A particle in a floor plan of 13 rectangles

· A B · ·
· · C D E
· F G H I
J K L M ·

The columns are 3, 2, 1, 1 and 4 wide, and the rows, from the top, 1, 3, 1 and 1 high. Bound the lowest eigenvalue λ of the continuum −∇² in the lettered region, with ψ = 0 on its walls. Which shared edges matter most to the lower bound?

Bounds are rounded outwards (lower ones down, upper ones up). Gaps and losses come from the printed bounds.

Enlarging the region lowers λ, so the enclosing 11×6 box gives λ ≥ π²(1/121 + 1/36) ≥ 0.3557. Rounding it into a disc of the same area 36 also lowers it (Faber–Krahn), so λ ≥ 2.4048²π/36 ≥ 0.5046. Along a wall-to-wall chord of length ℓ, the kinetic energy is at least π²/ℓ² per unit probability. Summed over the axis-parallel chords through a point, 1/ℓ² is 1/64 + 1/36 = 25/576 in G; 1/49 + 1/36 = 85/1764 in L; 1/36 + 1/36 = 1/18 in C; 1/64 + 1/25 = 89/1600 in H; 1/49 + 1/25 = 74/1225 in M; 1/36 + 1/25 = 61/900 in D; and no less in A, B, E, F, I, J and K. So λ ≥ 25π²/576 ≥ 0.4283.

The inscribed 6×4 rectangle CDEGHI gives λ ≤ 13π²/144 ≤ 0.8911. A better trial state mixes the normalized ground states of three rectangles, each extended by zero: u₁ on CDEGHI (6×4, level 0.8911), u₂ on CDGHLM (2×5, level 2.863) and u₃ on FGHKLM (4×2, level 3.085). Where they overlap, (∫uᵢuⱼ, ∫∇uᵢ·∇uⱼ) is (0.332, 0.223) for u₁u₂; (0.0231, −0.109) for u₁u₃; (0.273, 0.277) for u₂u₃. These are rounded to the safe side, and ψ = 50u₁ + 2u₂ + 3u₃ has ∫ψ² ≥ 2589.606 and ∫|∇ψ|² ≤ 2282.191, so λ ≤ 0.8813.

Hersch's method gives each shared edge its own number p, and adds p∫ψ² over that edge to the energy on one side and −p∫ψ² on the other, which changes nothing in total. Each rectangle then separates into intervals with these Robin coefficients at their ends (∞ at walls), and λ is at least the lowest rectangle's level. The table gives each interval's two coefficients and its ground state, with rounded constants and coordinates measured within the rectangle, and adds up the exact levels, each rounded down.

rectangle | x ends: ground state | y ends: ground state | level ≥
A | (∞, −3): sinh(3.00x) | (∞, ∞): sin(πy) | −9.000 + 9.869 = 0.869
B | (3, ∞): sin(2.46(1−x)) | (−2.32, ∞): sinh(2.27(1−y)) | 6.030 − 5.158 = 0.872
C | (∞, −0.78): sin(0.795x) | (0.02, 2.32): sin(0.471(3−y) + 0.20) | 0.631 + 0.221 = 0.852
D | (0.78, −0.2): cos(0.595x − 0.92) | (0.44, ∞): sin(0.709(3−y)) | 0.353 + 0.502 = 0.855
E | (0.2, ∞): sin(0.490(4−x)) | (0.74, ∞): sin(0.777(3−y)) | 0.239 + 0.604 = 0.843
F | (∞, −1.58): sinh(1.57x) | (0.48, ∞): sin(1.83(1−y)) | −2.479 + 3.340 = 0.861
G | (1.58, −0.47): sin(0.517x + 0.32) | (0.77, −0.02): cos(0.763y − 0.79) | 0.266 + 0.582 = 0.848
H | (0.47, 0.09): cos(0.710x − 0.58) | (1.65, −0.44): sin(0.585y + 0.34) | 0.504 + 0.342 = 0.846
I | (−0.09, ∞): sin(0.325(4−x)) | (∞, −0.74): sin(0.861y) | 0.105 + 0.740 = 0.845
J | (∞, −3): sinh(3.00x) | (∞, ∞): sin(πy) | −9.000 + 9.869 = 0.869
K | (3, −0.79): sinh(0.743x + 0.25) | (∞, −0.48): sin(1.19y) | −0.552 + 1.407 = 0.855
L | (0.79, −0.32): sin(0.433x + 0.50) | (∞, −0.77): sin(0.812y) | 0.187 + 0.659 = 0.846
M | (0.32, ∞): sin(1.75(1−x)) | (∞, −1.65): sinh(1.49y) | 3.067 − 2.223 = 0.844

Hence λ ≥ 0.843, set by E. Subdividing tightens this. Each row below uses the optimal p on its grid for the lower bound, and Rayleigh–Ritz with piecewise biquadratic functions for the upper one. Graded parts grow as 1:3:5:… from both ends.

parts per side | numbers p | functions | lower | upper | gap/upper | time
1 | 16 | 33 | 0.846 | 0.874 | 3.2% | 6 ms
2 equal | 84 | 169 | 0.854 | 0.866 | 1.4% | 20 ms
4 equal | 376 | 753 | 0.8593 | 0.8641 | 0.56% | 40 ms
8 equal | 1584 | 3169 | 0.8616 | 0.8637 | 0.24% | 0.1 s
8 graded | 1584 | 3169 | 0.86254 | 0.86351 | 0.11% | 0.1 s
16 graded | 6496 | 12993 | 0.86319 | 0.86347 | 0.032% | 0.7 s

The certificate's 0.843 closes 94% of the gap between Faber–Krahn's 0.5046 and the upper bound 0.86347.

The undivided rectangles give 0.8467 with optimal p. Here one edge at a time is held at p = 0, a plain Neumann cut, and the others are re-optimized.

edge | size of its best p | λ ≥ | loss
E–I | 0.74 | 0.6057 | 0.2410
C–D | 0.78 | 0.7121 | 0.1346
D–E | 0.21 | 0.7888 | 0.0579
H–M | 1.65 | 0.8047 | 0.0420
D–H | 0.44 | 0.8198 | 0.0269
F–G | 1.59 | 0.8289 | 0.0178
G–H | 0.47 | 0.8368 | 0.0099
G–L | 0.77 | 0.8391 | 0.0076
B–C | 2.33 | 0.8391 | 0.0076
K–L | 0.79 | 0.8454 | 0.0013
A–B | 3.00 | 0.8458 | 0.0009
F–K | 0.48 | 0.8459 | 0.0008
H–I | 0.09 | 0.8461 | 0.0006
L–M | 0.32 | 0.8462 | 0.0005

No other edge costs more than the last row. The largest p, 3.00 at A–B (tied with one other), isn't the most needed: its two rectangles hold <0.1% of the best trial state, and those of E–I hold 76%.